Quantum bond vibrations in the dianion of sesquifulvalene, C₁₂H₁₀²⁻

In a Su–Schrieffer–Heeger model without Coulomb terms, 14 π electrons in all, each of spin ½, move on 12 carbon atoms, bonded along 1–2–3–4–5–6–7–8–9–10–11–12–6, 1–5. The one-electron matrix h has −t on each of the 13 bonds, and each t is the coordinate of its own untruncated oscillator, with the potential (t − 1)²/κ and the quantum ω. In units of an unstrained bond's hopping, κ = 0.8 and ω = 0.1. Enclose the ground energy E, counted from the free oscillators' zero-point energy.

Bounds are rounded outwards (lower ones down, upper ones up), and both terms of a bond's energy are rounded so as to lower it. The tables' gaps come from the printed numbers.

At t = 1, det(x + h) = (x² + x − 1)(x³ + x² − 2x − 1)(x⁷ − 2x⁶ − 7x⁵ + 14x⁴ + 11x³ − 23x² − x + 5). The occupied Hückel levels are −2.284, −1.893, −1.354, −1.247, −0.618, −0.570, 0.445, which before rounding give −15.041. A Lewis structure that doubles 1–2, 3–4, 5–6, 7–8, 9–10, at t = 1.8, gives E ≤ −5·2.8 = −14.

At any geometry the electrons' energy is at least −tr|X| + 2μ, with X = h − μ, and tr|X| ≤ tr(A + XA⁻¹X)/2 for every matrix A > 0. That is quadratic in the t's, so H lies above a set of softened harmonic oscillators. For μ = 0 and a diagonal A, each atom adds −A/2. A bond gains −ct², with c the mean of 1/A on its two atoms, and its ground energy is −c/(1 − κc) + (ω/2)(√(1 − κc) − 1).
A = 2.3, as in McClelland's bound, gives E ≥ −12·1.15 − 13(0.6667 + 0.0097) = −22.5932. Better, take A = 2.2 on the ten atoms with two bonds and 2.6 on the two atoms with three bonds:
eight bonds of type 2–2: c = 5/11, 1 − κc = 7/11, energy −0.7143 − 0.0102
four bonds of type 2–3: c = 60/143, 1 − κc = 95/143, energy −0.6316 − 0.0093
one bond of type 3–3: c = 5/13, 1 − κc = 9/13, energy −0.5556 − 0.0084
So E ≥ −(10·2.2 + 2·2.6)/2 − 8·0.7245 − 4·0.6409 − 1·0.564 = −22.5236.

From above, relaxing the bonds to t = 1 + κp, with p the bond order, moves the levels to −3.31, −2.80, −1.97, −1.87, −0.97, −0.79, 0.41, at an elastic cost of 3.810. From the unrounded levels, that determinant gives E ≤ −18.789, and mixing in states with one phonon and one electron–hole pair gives E ≤ −18.850 (30 ms). The unrounded levels' HOMO–LUMO gap goes from 0.028 to 0.525. The tables give upper minus lower bound relative to the upper bound's gain over Hückel, here 3.809. The choice A = |X|, with μ at the Fermi level, makes the inequality exact at one geometry. At the relaxed one its diagonal is 2.04, 2.09, 2.09, 2.04, 2.34, 2.25, 1.71, 1.98, 1.86, 1.86, 1.98, 1.71. The first two rows are worked above, and the last bound is a separate certificate with a full matrix A.
A | E ≥ | gap
a number | −22.5932 | 98%
by number of bonds | −22.5236 | 96%
|X| with every t ≈ 1.46 | no bound: the oscillators are unstable | undefined
|X| at the relaxed geometry | no bound: the oscillators are unstable | undefined
optimized (70 ms) | −19.261 | 11%

The optimized A leaves frequencies of 0.10, 0.11, 0.48, 0.48, 0.61, 0.68, 0.71, 0.71, 0.72, 0.77, 0.78, 0.79, 0.82 times ω. Against the determinant it loses 0.472, 44% of that in the potential's minimum and 56% in zero-point energy, while the phonon admixture gains 0.061. Uncertified:
bonds | Hückel p | relaxed t | mean t in the lower bound
1–2, 3–4 | 0.69 | 1.55 | 1.52
1–5, 4–5 | 0.57 | 1.47 | 1.47
2–3 | 0.61 | 1.49 | 1.50
5–6 | 0.45 | 1.30 | 1.30
6–7, 6–12 | 0.57 | 1.49 | 1.42
7–8, 11–12 | 0.44 | 1.31 | 1.47
8–9, 10–11 | 0.81 | 1.70 | 1.46
9–10 | 0.32 | 1.17 | 1.46

one change | range of relaxed t | E ≥, relaxed A | E ≥, optimized A | E ≤ | gap
ω = 0.03 | as above | unstable | −19.074 | −18.809 | 7.0%
ω = 0.3 | as above | unstable | −19.750 | −18.946 | 21%
ω = 0.5 | as above | unstable | −20.179 | −19.023 | 29%
ω = 1 | as above | unstable | −21.115 | −19.172 | 47%
κ = 0.1 | 1.03 to 1.08 | unstable | −15.630 | −15.516 | 24%
κ = 0.2 | 1.06 to 1.17 | unstable | −16.161 | −15.991 | 18%
κ = 0.3 | 1.08 to 1.25 | unstable | −16.681 | −16.465 | 15%
κ = 1.2 | 1.26 to 2.05 | unstable | −21.341 | −20.780 | 9.8%
κ = 1.5 | 1.31 to 2.42 | unstable | −22.912 | −22.242 | 9.3%